Zero-point energy of ¹¹B⁷⁴Ge from local energies

The ⁴Σ⁻ state of ¹¹B⁷⁴Ge, not rotating and with electron spin ignored, is modelled in cm⁻¹ on the whole line by

H = −3.958 d²/dx² + V, V = 25540y² − 300y³ + 1300y⁴, y = 1 − e⁻ˣ < 1.

Here x = 1.5(r − 1.992) for a bond length r in Å, and the reduced mass 9.5822 u gives the kinetic coefficient K = 3.958. V was fitted to CCSD(T)/def2-TZVPP energies from 1.74 to 2.43 Å (rms error 4 cm⁻¹ about its unrounded minimum) and made to keep a single well outside that range; the rounded numbers define H.

Enclose the lowest eigenvalue E₀, and test the spectroscopic formulas for ¹¹B⁷⁴Ge against it. All claims are about this model, not about experiment.

Bounds, including any figure marked "at least", are rounded outwards (lower ones down, upper ones up). Slacks and percentages come from the printed numbers.

Expanding, V = 25540(x² − 1.012x³ + 0.6519x⁴ + …). Perturbation theory then gives levels Y₀₀ + ωₑ(v + ½) − ωₑxₑ(v + ½)², with ωₑ = 2√(3.958·25540) = 635.884644, ωₑxₑ = 3.726565 and Dunham's constant Y₀₀ = 0.081241.

A Morse curve D(y − η)² has levels (2v + 1)√(KD)(1 − η) − K(v + ½)². With D = 25537 and η = 3.3×10⁻⁵, V minus that curve is about −2.781×10⁻⁵ + 1.685y + 3y² − 300y³ + 1300y⁴, which is at least −0.041 (lowest at y = −0.037). So

E₀ ≥ √(3.958·25537)·0.999967 − 3.958/4 − 0.041 ≥ 316.88.

For A = d/dx + W(y), H = K A†A + U with U = V − KW² + K(1 − y)dW/dy, so E₀ ≥ min U. A linear W repeats the Morse comparison. A term wy² in W would cancel the −300y³ at w ≈ −0.472, and keeps U bounded below for |w| < √(1300/3.958) = 18.1. Take

W = −0.50586 + 80.36y − 0.47y²,
U ≈ 317.052 + 0.0072y − 17.86y² − 1.019y³ + 1299y⁴.

U has minima 316.991 at y = −0.083 and 316.991 at y = 0.083, so E₀ ≥ 316.99. That removes 52% of the Morse bound's slack. It is still 0.10 under the best upper bound below, 317.0910901. In an uncertified grid solution the discarded K⟨A†A⟩ accounts for 8.2×10⁻⁵ cm⁻¹, and the rest is the mean of U above the bound.

From above, take φ = exp(−79.89x − 80.4e⁻ˣ). Integrating by parts, 160.8⟨yⁿ⁺¹⟩ = (1.02 − n)⟨yⁿ⟩ + n⟨yⁿ⁻¹⟩, so ⟨y⟩ = 0.006343, ⟨y²⟩ = 0.00621969444, ⟨y³⟩ = 4.0990×10⁻⁵ and ⟨y⁴⟩ = 0.000115534. The kinetic energy is 3.958·79.89/2, and

E₀ ≤ ⟨H⟩ ≈ 158.102310 + 158.850996 − 0.012297 + 0.150195, at most 317.09121.

The local energy Hφ/φ ≈ 317.194 + 6.364y − 45.15y² − 300y³ + 1300y⁴ has variance σ² = 0.26021. Also V ≥ 25500y², which puts E₁ above 944.1. Temple's inequality, E₀ ≥ ⟨H⟩ − σ²/(E₁ − ⟨H⟩), then lowers ⟨H⟩ by 0.26021/(944.1 − 317.09121) ≈ 0.000415, to E₀ ≥ 317.09078.

Now multiply φ by a polynomial F(y). Any positive ψ gives Barta's bound E₀ ≥ min Hψ/ψ, which is the factorization with W = −ψ′/ψ; a linear program chooses F for it. Temple's bound uses the F of lowest energy (Ritz's). Each slack is the distance below 317.0910901, relative to the anharmonic shift |E₀ − ωₑ/2| = 0.851.

degree ≤ | Barta | slack | Temple | slack | Ritz (upper) | time
0 | 316.25 | 99% | 317.09078 | 0.036% | 317.09121 | 100 ms
2 | 316.84 | 30% | 317.09080 | 0.034% | 317.09120 | 300 ms
4 | 317.006 | 10% | 317.0910886 | 0.00018% | 317.0910905 | 400 ms
6 | 317.0898 | 0.15% | 317.0910900 | 1.2×10⁻⁵% | 317.0910901 | 700 ms
8 | 317.091057 | 0.0039% | 317.0910900 | 1.2×10⁻⁵% | 317.0910901 | 1.1 s

Barta's certificate for degree ≤ 4 is F = 1 − 0.004y + 0.02y² + 0.176y³ + 0.045y⁴. Its local energy dips to 317.0064 at y = −0.074 and 317.0072 at y = 0.070, while φ has an rms width of 0.079 in y. Sturm's theorem shows that neither F nor (H − 317.006)(Fφ)/φ has a root with y ≤ 1.

Barta's bound passes Temple's for φ alone at degree 8. For ¹¹B⁷⁴Ge the best enclosure is 317.0910900 ≤ E₀ ≤ 317.0910901 cm⁻¹. Hence ωₑ/2 = 317.942 is too high by at least 0.85, ωₑ/2 − ωₑxₑ/4 = 317.0107 is too low by at least 0.080 and ωₑ/2 − ωₑxₑ/4 + Y₀₀ = 317.091922 is too high by at least 0.00083.

Gaps and ratios use the printed bounds unless stated. Intermediate decimals and uncertified values are each rounded from full precision. The final lower bound is the table's at degree 6, and the worked certificates are lower rungs.